Order of two Bloch levels at k = (1/2, 0, 1/2) in a body-centred tetragonal lattice with space group I4/mmm

A particle in the infinite continuum has H = −∇² + V, with

V = 0.4 C₁ − 0.5 C₂
C₁ = cos x cos z + cos y cos z
C₂ = cos 2z

The coordinates are the phases bᵢ·r of the conventional cell's reciprocal basis, so ∇² = ∂x² + ∂y² + 0.75∂z², with energies in units of ħ²b₁²/2m. Reciprocal vectors G = (h, j, l) have integer entries with h + j + l even, and |G|² = h² + j² + 0.75l².

At Bloch vector k = (1/2, 0, 1/2), sector A is even under (x, y, z) → (x, −y, z), and odd under (−x, −y, −z). Sector B is even under (x, −y, z) and (−x, −y, −z). Bound their lowest levels, E_A and E_B, and Δ = E_B − E_A.

Bounds are rounded outwards (lower ones down, upper ones up). Percentages and bounds on Δ come from the printed numbers.

Term by term, V ≥ v = −(0.4×2 + 0.5×1) = −1.3.

Sector A has symmetrized waves of kinetic energy 0.4375, 1.4375, 1.9375, …, of which ten are needed.

function | kinetic energy t | mean square
f₁ = sin(x/2 + z/2) | 0.4375 | 1/2
f₂ = sin(x/2 − z/2) cos y | 1.4375 | 1/4
f₃ = sin(x/2 − 3z/2) | 1.9375 | 1/2
f₄ = sin(3x/2 − z/2) | 2.4375 | 1/2
f₅ = sin(x/2 + 3z/2) cos y | 2.9375 | 1/4
f₆ = sin(3x/2 + 3z/2) | 3.9375 | 1/2
f₇ = sin(x/2 + 5z/2) | 4.9375 | 1/2
f₈ = sin(x/2 − 5z/2) cos y | 5.9375 | 1/4
f₉ = sin(3x/2 − 5z/2) | 6.9375 | 1/2
f₁₀ = sin(x/2 − 7z/2) | 9.4375 | 1/2

C₁f₁ = −(1/4) f₁ + (1/2) f₂ − (1/4) f₃ + (1/4) f₄ + (1/2) f₅ + (1/4) f₆
C₂f₁ = (1/2) f₃ + (1/2) f₇
Vf₁ = −0.1 f₁ + 0.2 f₂ − 0.35 f₃ + 0.1 f₄ + 0.2 f₅ + 0.1 f₆ − 0.25 f₇
C₁f₃ = −(1/4) f₁ + (1/2) f₂ + (1/4) f₄ − (1/4) f₇ + (1/2) f₈ + (1/4) f₉
C₂f₃ = (1/2) f₁ + (1/2) f₁₀
Vf₃ = −0.35 f₁ + 0.2 f₂ + 0.1 f₄ − 0.1 f₇ + 0.2 f₈ + 0.1 f₉ − 0.25 f₁₀

So f₁ has energy θ = 0.4375 − 0.1 = 0.3375, and squared couplings (after normalization) w₂ = 0.2²/2 = 0.02, w₃ = 0.35² = 0.1225, w₄ = 0.1² = 0.01, w₅ = 0.2²/2 = 0.02, w₆ = 0.1² = 0.01 and w₇ = 0.25² = 0.0625. Orthogonal to f₁ and f₃, H ≥ t + v ≥ 1.4375 − 1.3 = 0.1375. So E = 0 is a lower bound if the Schur complement of H − E on f₁ and f₃ is nonnegative. Each other function lowers that by at most the product of its couplings over t + v − E, which leaves 1/2 × [[a, b], [b, c]], with
a = 0.3375 − 0.02/0.1375 − 0.01/1.1375 − 0.02/1.6375 − 0.01/2.6375 − 0.0625/3.6375 ≥ 0.15
c = 1.9375 − 0.02/0.1375 − 0.01/1.1375 − 0.01/3.6375 − 0.02/4.6375 − 0.01/5.6375 − 0.0625/8.1375 ≥ 1.7667
|b| = |−0.35 − 0.02/0.1375 − 0.01/1.1375 − 0.025/3.6375| ≤ 0.5112
As a > 0 and ac ≥ b², E_A ≥ 0. From above, f₁ + u f₃ has energy (0.3375 − 0.7 u + 1.9375 u²)/(1 + u²), and u = 0.21 gives E_A ≤ 0.265.

Sector B starts at t = 0.4375, 1.4375, 1.9375, …, of which twelve are needed.

function | t | mean square
g₁ = cos(x/2 + z/2) | 0.4375 | 1/2
g₂ = cos(x/2 − z/2) cos y | 1.4375 | 1/4
g₃ = cos(x/2 − 3z/2) | 1.9375 | 1/2
g₄ = cos(3x/2 − z/2) | 2.4375 | 1/2
g₅ = cos(x/2 + 3z/2) cos y | 2.9375 | 1/4
g₆ = cos(3x/2 + z/2) cos y | 3.4375 | 1/4
g₇ = cos(3x/2 + 3z/2) | 3.9375 | 1/2
g₈ = cos(x/2 + z/2) cos 2y | 4.4375 | 1/4
g₉ = cos(3x/2 − 3z/2) cos y | 4.9375 | 1/4
g₁₀ = cos(x/2 + 5z/2) | 4.9375 | 1/2
g₁₁ = cos(x/2 − 3z/2) cos 2y | 5.9375 | 1/4
g₁₂ = cos(x/2 − 5z/2) cos y | 5.9375 | 1/4

C₁g₁ = (1/4) g₁ + (1/2) g₂ + (1/4) g₃ + (1/4) g₄ + (1/2) g₅ + (1/4) g₇
C₂g₁ = (1/2) g₃ + (1/2) g₁₀
Vg₁ = 0.1 g₁ + 0.2 g₂ − 0.15 g₃ + 0.1 g₄ + 0.2 g₅ + 0.1 g₇ − 0.25 g₁₀
C₁g₂ = (1/4) g₁ + (1/4) g₂ + (1/4) g₃ + (1/4) g₅ + (1/4) g₆ + (1/4) g₈ + (1/4) g₉ + (1/4) g₁₁
C₂g₂ = (1/2) g₅ + (1/2) g₁₂
Vg₂ = 0.1 g₁ + 0.1 g₂ + 0.1 g₃ − 0.15 g₅ + 0.1 g₆ + 0.1 g₈ + 0.1 g₉ + 0.1 g₁₁ − 0.25 g₁₂

Here θ = 0.4375 + 0.1 = 0.5375, and w₂ = 0.2²/2 = 0.02, w₃ = 0.15² = 0.0225, w₄ = 0.1² = 0.01, w₅ = 0.2²/2 = 0.02, w₇ = 0.1² = 0.01 and w₁₀ = 0.25² = 0.0625. Keeping g₁ and g₂, with E = 0.354 below 1.9375 − 1.3:
a = 0.1835 − 0.0225/0.2835 − 0.01/0.7835 − 0.02/1.2835 − 0.01/2.2835 − 0.0625/3.2835 ≥ 0.0523
c = 0.59175 − 0.01/0.2835 − 0.01125/1.2835 − 0.005/1.7835 − 0.005/2.7835 − 0.005/3.2835 − 0.03625/4.2835 ≥ 0.5331
|b| = |0.1 + 0.015/0.2835 + 0.015/1.2835| ≤ 0.1646
As a > 0 and ac ≥ b², E_B ≥ 0.354. From above, g₁ + u g₂ has energy (0.5375 + 0.2 u + 0.76875 u²)/(1 + 0.5 u²), and u = −0.2 gives E_B ≤ 0.518.

So far 0.089 ≤ Δ ≤ 0.518, which already puts A lower. Now let P project on a sector's n functions of least kinetic energy, listed above or not. Ritz's upper bound ignores the rest. Schur's lower bound keeps the couplings to them, but lowers V to −1.3 among them. Aronszajn's lowers W = V + 1.3 ≥ 0 to WP(PWP)⁻¹PW, and also bounds the second level, which Temple's inequality needs.

sector | n | Ritz (upper) | Schur | Aronszajn | Temple | (upper − best lower)/splitting | time
A | 1 | 0.34 | −0.02 | 0.02 | no bound | 120% | 5 ms
A | 3 | 0.239 | 0.172 | 0.179 | 0.085 | 23% | 4 ms
A | 7 | 0.216 | 0.190 | 0.191 | 0.129 | 9.4% | 5 ms
A | 16 | 0.19752 | 0.19684 | 0.19686 | 0.19234 | 0.25% | 5 ms
A | 37 | 0.196955 | 0.196934 | 0.196934 | 0.196687 | 0.0079% | 7 ms
A | 82 | 0.19693580 | 0.19693578 | 0.19693578 | 0.19693551 | 7.5×10⁻⁶% | 14 ms
B | 1 | 0.54 | 0.08 | 0.10 | no bound | 166% | 5 ms
B | 3 | 0.499 | 0.436 | 0.439 | 0.335 | 23% | 5 ms
B | 7 | 0.478 | 0.456 | 0.457 | 0.410 | 7.9% | 5 ms
B | 16 | 0.46285 | 0.46259 | 0.46260 | 0.46089 | 0.094% | 5 ms
B | 37 | 0.462644 | 0.462628 | 0.462628 | 0.462442 | 0.0060% | 8 ms
B | 82 | 0.46262977 | 0.46262975 | 0.46262975 | 0.46262950 | 7.5×10⁻⁶% | 16 ms

Hence 0.26569395 ≤ Δ ≤ 0.26569399, and A is lower. Among all the levels at this k (uncertified), E_A is band 1 and E_B is band 2.

First-order perturbation theory gives Δ = 0.2. Second order gives 0.3375 − 0.02/1 − 0.1225/1.5 − 0.01/2 − 0.02/2.5 − 0.01/3.5 − 0.0625/4.5 ≈ 0.2061 for A, which is provably too high, by about 3.4% of |Δ|. For B it gives 0.5375 − 0.02/1 − 0.0225/1.5 − 0.01/2 − 0.02/2.5 − 0.01/3.5 − 0.0625/4.5 ≈ 0.4728, which is provably too high, by about 3.8% of |Δ|.

Against E_A ≈ 0.19694, at n = 7 the Ritz value, 0.21511, is 0.01817 too high and the Schur bound, 0.19062, is 0.00632 too low. The omitted part of the state has mean kinetic energy 5.1 and mean potential −0.1 (uncertified), where the bound assumes −1.3. Giving every omitted function the least of their kinetic energies, 4.4375, makes the Schur bound 0.18508, which multiplies its error by 1.9.